Hydrogen in a hard sphere with a rhombic field

In atomic units and without spin, H = ½p² − 1/r + 0.3(x² − y²) in the continuum ball r < 3, with ψ = 0 at its wall. Enclose E, the lowest level with L_z ≡ 1 mod 2, odd parity in y and odd parity in z. Levels are counted within that sector.

Bounds are rounded outwards (lower ones and floors down, upper ones up). Gaps come from the printed numbers.

Split off U = 0.3(x² − y²), which is at least −2.7 in the ball. The rest separates, and local energies bound its first levels:
level | orbital (m) | at least | with U = −2.7
1 | 3d (1) | 1.292 | −1.408
2 | 5g (1) | 3.237 | 0.537
3 | 5g (3) | 3.237 | 0.537
4 | 4d (1) | 3.909 | 1.209
5 | 7i (1) | 5.689 | 2.989

Try f = r²(3 − r)Y(2, 1), where Y(ℓ, m) are normalized spherical harmonics with Condon–Shortley signs, taken real and going as sin mφ.
  (x² − y²)Y(2, 1) = r²[−(2/7)Y(2, 1) + (√42/21)Y(4, 3) + (√6/21)Y(4, 1)], and ⟨r²⟩ = 252/55.
With ⟨½p²⟩ = 2 and ⟨1/r⟩ = 1/2, E ≤ 2 − 0.5 − 108/275 ≤ 1.108, and the variance is 1.742. Temple's bound E ≥ ⟨H⟩ − variance/(ρ − ⟨H⟩) needs a floor ρ under level 2 but above ⟨H⟩, and 0.537 is too low.

To raise it, replace U by sU − 2.7(1 − s), so that every level rises with s. A floor ρ for one level then stays valid at larger s. There, each negative root of (H − ρ)v = μ(H − ρ)²v in a basis gives a floor ρ + 1/μ for one of the levels below (Lehmann). With 168 polynomials, and each s chosen beforehand from their Ritz values:
s | floor used | new floors, from level 1 | seconds, given the matrices
0.7 | 2.989 for level 5 | 0.209, 2.025, 2.476, 2.928 | 0.008
0.85 | 2.928 for level 4 | 0.543, 2.338, 2.873 | 0.007
1 | 2.873 for level 3 | 0.873, 2.648 | 0.007
With ρ = 2.648 as the floor for level 2, the single function f gives about 1.1073 − 1.742/1.541, so E ≥ −0.1. Three orthogonal functions, each normalized, do better:
function | row of H | row of H² | coefficient
r²(3 − r)Y(2, 1) | 1.1073, 0.7023, 0.4516 | 2.9678, 8.4783, 2.4608 | 50
r²(3 − r)(r − 21/10)Y(2, 1) | 0.7023, 4.3953, 0.2801 | 8.4783, 39.8346, 3.5424 | −11
r⁴(3 − r)Y(4, 3) | 0.4516, 0.2801, 3.9000 | 2.4608, 3.5424, 26.9432 | −1
That mixture has ⟨H⟩ ≈ 2492.4535/2622 ≈ 0.95059, ⟨H²⟩ ≈ 2772.1526/2622 ≈ 1.05727 and variance 0.1536, so 0.860 ≤ E ≤ 0.951.

Lehmann's lower bound is Temple's for the best mixture. Here it and Ritz's upper bound use polynomials in r, x, y and z that vanish at the wall, and Δ ≈ 1.78 is the distance to level 2.
degree | functions | Lehmann from 2.648 | Ritz | gap/Δ | seconds, given the matrices
3 | 1 | −0.1 | 1.2 | 0.73 | 0.003
4 | 2 | 0.85 | 0.97 | 0.067 | 0.003
5 | 5 | 0.860 | 0.896 | 0.020 | 0.002
6 | 8 | 0.8718 | 0.8759 | 0.0023 | 0.003
7 | 14 | 0.8723 | 0.8739 | 9.0e-4 | 0.003
9 | 30 | 0.873028 | 0.873066 | 2.1e-5 | 0.003
11 | 55 | 0.87305281 | 0.87305379 | 5.5e-7 | 0.004
The first floor, 0.537, is below E itself.

The best function has ⟨x² − y²⟩ ≈ −1.74 (f has −1.31), and its largest weights are 0.9558 on Y(2, 1), 0.0330 on Y(4, 3), 0.0106 on Y(4, 1), 4.8e-4 on Y(6, 5) and 8.7e-5 on Y(6, 3) (uncertified).

Scaling the applied field:
factor | steps in s | level 2's floor before | after | lower | upper
0.1 | 1 | 2.967 | 3.184 | 1.25946 | 1.25947
0.3 | 2 | 2.427 | 3.009 | 1.18725 | 1.18726
0.7 | 1 | 1.347 | 2.835 | 1.01986 | 1.01987
1 | 3 | 0.537 | 2.648 | 0.87305 | 0.87306
1.3 | 5 | −0.273 | 2.457 | 0.70676 | 0.70677